Density-matrix conditions for a ring of 6 sites in the attractive Hubbard model

The six sites have one orbital each, and the six bonds are 1–2–3–4–5–6 and 1–6. The Hamiltonian is H = −t Σ hᵢⱼ + U Σ nᵢ↑nᵢ↓, where hᵢⱼ = Σσ (c†ᵢσ cⱼσ + h.c.) hops along a bond. Here t = 1 and U = −2, so energies are in units of t.

We bound E₀, the lowest energy of this finite lattice model with six electrons and any spin, by minimizing ⟨H⟩ under conditions that every two-electron density matrix obeys. The dual solutions are verified in interval arithmetic.

Bounds are rounded outwards (lower ones down, upper ones up, after a tiny safety margin that can shift even round values). Gaps, gains and their percentages come from the printed numbers, and those marked ≤ are rounded up.

The one-electron levels are ±2 and ±1 (twice), so six free electrons close a shell below a gap of 2.000. The best determinant found gives E₀ ≤ −10.9999 and a Lanczos vector of spin 0 over 400 determinants gives E₀ ≤ −11.4094, a correlation energy of 0.4095.

Averaged over spin rotations and the 12 permutations of the sites that preserve H, the one- and two-electron density matrices have 50 distinct entries, which fix ⟨H⟩ and are tied by ⟨Σnᵢ⟩ = 6 and ⟨c†c(Σnᵢ − 6)⟩ = 0. Condition D asks for ⟨A†A⟩ ≥ 0 for every combination A of products cc, which gives blocks of 21 singlet and 15 triplet pairs. Alone, it lets all 15 electron pairs take the ground state of two electrons with the one-body terms divided by 5. That energy is at least −2.1543 for a singlet and −0.6001 for a triplet, so E₀ ≥ 15×(−2.1543) = −32.3145. This puts 2.02 electrons in one orbital.

Q does the same for c†c†, and G for c†c less a constant, with 36 charge and 36 spin operators. T1 and T2 ask for ⟨A†A + AA†⟩ ≥ 0 with A made of ccc or of c†cc, in which three-electron terms cancel; T2 has 216 spin-½ and 90 spin-3/2 operators. Symmetry splits the blocks further.

conditions | largest block | seconds | E₀ ≥ | gap/correlation energy
DQ | 8 | 0.03 | −30.001 | 4540%
DG | 10 | 0.05 | −11.4841 | 18%
DQG | 10 | 0.06 | −11.4768 | 16%
DQG + T1 | 18 | 0.1 | −11.4281 | 4.6%
DQG + T2 terms within a bond | 11 | 0.07 | −11.4768 | 16%
DQG + T2 terms on any two sites | 26 | 0.1 | −11.4451 | 8.7%
DQG + T1 + T2 | 56 | 0.4 | −11.4131 | 0.90%

The optima found violate the missing conditions by these lowest eigenvalues, for A with a unit vector of coefficients over distinct products of spin orbitals.

optimum | Q (singlet, triplet) | G (charge, spin) | T1 (spin ½, 3/2) | T2 (spin ½, 3/2)
D | −0.71, −0.62 | −3.1, −4.0 | −1.2, −1.2 | −4.0, −4.0
DQ | imposed | −0.14, −2.0 | −0.50, −0.50 | −2.0, −2.0
DG | −0.023, −0.0015 | imposed | −0.018, −0.013 | −0.031, −0.018
DQG | imposed | imposed | −0.015, −0.012 | −0.022, −0.012
DQG + T1 | imposed | imposed | imposed | −0.0045, −0.0024

A most violated T2 operator at the DQG optimum has 1%, 40% and 59% of its weight on one, two and three sites. Of the 0.0637 that T1 and T2 gain together, T1 alone brings 76% and T2 within bonds 0%. Taking one block out of DQG lowers its unrounded bound by 18.523 for G's spin block, 0.081 for G's charge block, 0.006 for D's singlets and 0.006 for Q's singlets, and by under 0.001 for D's triplets or Q's triplets. Some of the uncertified optimal moments compare with the symmetry-averaged trial state's as follows.

moment | DQ | DQG | all five | trial state
⟨n₁↑n₁↓⟩ | 2.500 | 0.330 | 0.320 | 0.319
⟨h₁₂⟩ | 0.000 | 1.252 | 1.262 | 1.263
⟨S₁·S₂⟩ | 0.000 | −0.104 | −0.113 | −0.113
natural occupation 2 | 1.000 | 1.925 | 1.933 | 1.935
natural occupation 3 | 1.000 | 1.925 | 1.933 | 1.935
natural occupation 4 | 1.000 | 0.075 | 0.067 | 0.065
natural occupation 5 | 1.000 | 0.075 | 0.067 | 0.065

As the electron number N varies, the first three rungs give these lower bounds.

N | best determinant | trial spin | E₀ ≤ | DQ | DG | DQG | last gap/correlation energy
2 | −4.33333 | 0 | −4.55682 | −4.55683 | −4.55683 | −4.55683 | ≤0.01%
3 | −5.688 | 1/2 | −5.901 | −8.297 | −6.219 | −6.219 | 149%
4 | −7.630 | 0 | −8.096 | −13.913 | −8.128 | −8.128 | 6.9%
5 | −9.045 | 1/2 | −9.365 | −21.224 | −9.845 | −9.735 | 116%
6 | −10.9999 | 0 | −11.4094 | −30.001 | −11.4841 | −11.4768 | 16%
7 | −11.045 | 1/2 | −11.365 | −23.224 | −11.935 | −11.735 | 116%
8 | −11.630 | 0 | −12.096 | −17.913 | −12.253 | −12.128 | 6.9%